Spectral gap of a quantum graph with twelve vertices and 17 wires

The wires are AB, AF, BC, BD, CD, CF, DH, DI, HL of length 1; AC, BE, DG, EH, EI, FJ, GI, GK of length 2. The Hamiltonian is −d²/dx², with ψ continuous and outgoing slopes that add up to zero at each vertex, so λ₁ = 0. Bound the gap λ₂. How far does it rise when two vertices are merged?

Bounds are rounded outwards (lower ones down, upper ones up). Percentages and ratios come from the printed bounds.

Cutting FJ, GK or HL disconnects the graph, so rearrangement compares it only with an interval of the same length 25 (Nicaise): λ₂ ≥ π²/625 ≥ 0.0157.

From above, take ψ linear on each wire, with A = −4, B = −2, C = −3, D = 0, E = 1, F = −5, G = 6, H = 1, I = 2, J = −8, K = 9, L = 1.

wire | ℓ | ∫ψ′² | ∫ψ | ∫ψ²
AB | 1 | 4 | −3 | 28/3
AC | 2 | 1/2 | −7 | 74/3
AF | 1 | 1 | −9/2 | 61/3
BC | 1 | 1 | −5/2 | 19/3
BD | 1 | 4 | −1 | 4/3
BE | 2 | 9/2 | −1 | 2
CD | 1 | 9 | −3/2 | 3
CF | 1 | 4 | −4 | 49/3
DG | 2 | 18 | 6 | 24
DH | 1 | 1 | 1/2 | 1/3
DI | 1 | 4 | 1 | 4/3
EH | 2 | 0 | 2 | 2
EI | 2 | 1/2 | 3 | 14/3
FJ | 2 | 9/2 | −13 | 86
GI | 2 | 8 | 8 | 104/3
GK | 2 | 9/2 | 15 | 114
HL | 1 | 0 | 1 | 1
all | 25 | 137/2 | −1 | 1054/3

With its mean removed, λ₂ ≤ (137/2)/(1054/3 − (−1)²/25) = 10275/52694 ≤ 0.1950.

On all such functions, ∫ψ′² − 0.18∫ψ² has the diagonal (2.26, 3.2, 3.2, 4.14, 1.14, 2.26, 1.14, 2.26, 1.7, 0.38, 0.38, 0.94) and the off-diagonals −1.03 for ℓ = 1 and −0.56 for ℓ = 2. Of its pivots 2.26, 2.73, 2.46, 2.82, 0.947, 0.179, 0.670, −3.68, 6.45, 0.268, 0.043, 0.438, one is negative, so these functions' gap exceeds 0.18. The rest of a general ψ vanishes at the vertices, adds its energy without a cross term, and costs at least π²/4. By Cauchy–Schwarz, 1/λ₂ ≤ 1/0.18 + 4/π², so λ₂ ≥ 0.1677. Dividing the wires into equal elements, the same two arguments give:

length | nodes | lower | upper | width/upper | time
1 | 20 | 0.1806 | 0.1841 | 1.9% | 2 ms
1/2 | 45 | 0.18115 | 0.18199 | 0.46% | 3 ms
1/4 | 95 | 0.18126 | 0.18148 | 0.12% | 9 ms
1/8 | 195 | 0.181290 | 0.181343 | 0.029% | 40 ms

On a wire of length ℓ, a solution of energy k² is fixed by its end values, which allows an exact count. The number of levels below k² is Σ⌊kℓ/π⌋ plus the number of negative Gaussian pivots of the vertex matrix with diagonal Σ cot kℓ and off-diagonals −1/sin kℓ.

Here every kℓ is below π, so only the pivots count.

k | pivots, A to L | count
0.42579 | 5.29, 6.38, 5.72, 6.55, 2.16, 0.255, 0.833, −37.0, 11.7, 0.565, 0.0047, 0.0050 | 1
0.4258 | 5.29, 6.38, 5.72, 6.55, 2.16, 0.254, 0.832, −37.2, 11.7, 0.565, 0.0046, −0.015 | 2

The count alone gives 0.1812971 ≤ λ₂ ≤ 0.1813057, and its lower bound is 12 times the first one.

Merging is one constraint, so the new gap lies between λ₂ and λ₃. The same count gives λ₃ ≤ 0.2943, and is repeated for eight of the 66 pairs, starting where the trial ψ differs most.

merged | trial ψ at its vertices | new λ₂ ≥ | new λ₂ ≤ | change of midpoint
J with K | −8, 9 | 0.29376 | 0.29377 | +62%
C with G | −3, 6 | 0.27873 | 0.27874 | +54%
K with L | 9, 1 | 0.20356 | 0.20357 | +12%
A with E | −4, 1 | 0.20230 | 0.20231 | +12%
A with D | −4, 0 | 0.22725 | 0.22726 | +25%
B with H | −2, 1 | 0.19154 | 0.19155 | +5.7%
A with C | −4, −3 | 0.18586 | 0.18587 | +2.5%
E with H | 1, 1 | 0.18131 | 0.18132 | +0.008%

Among these, the largest rise is 62%, for J with K.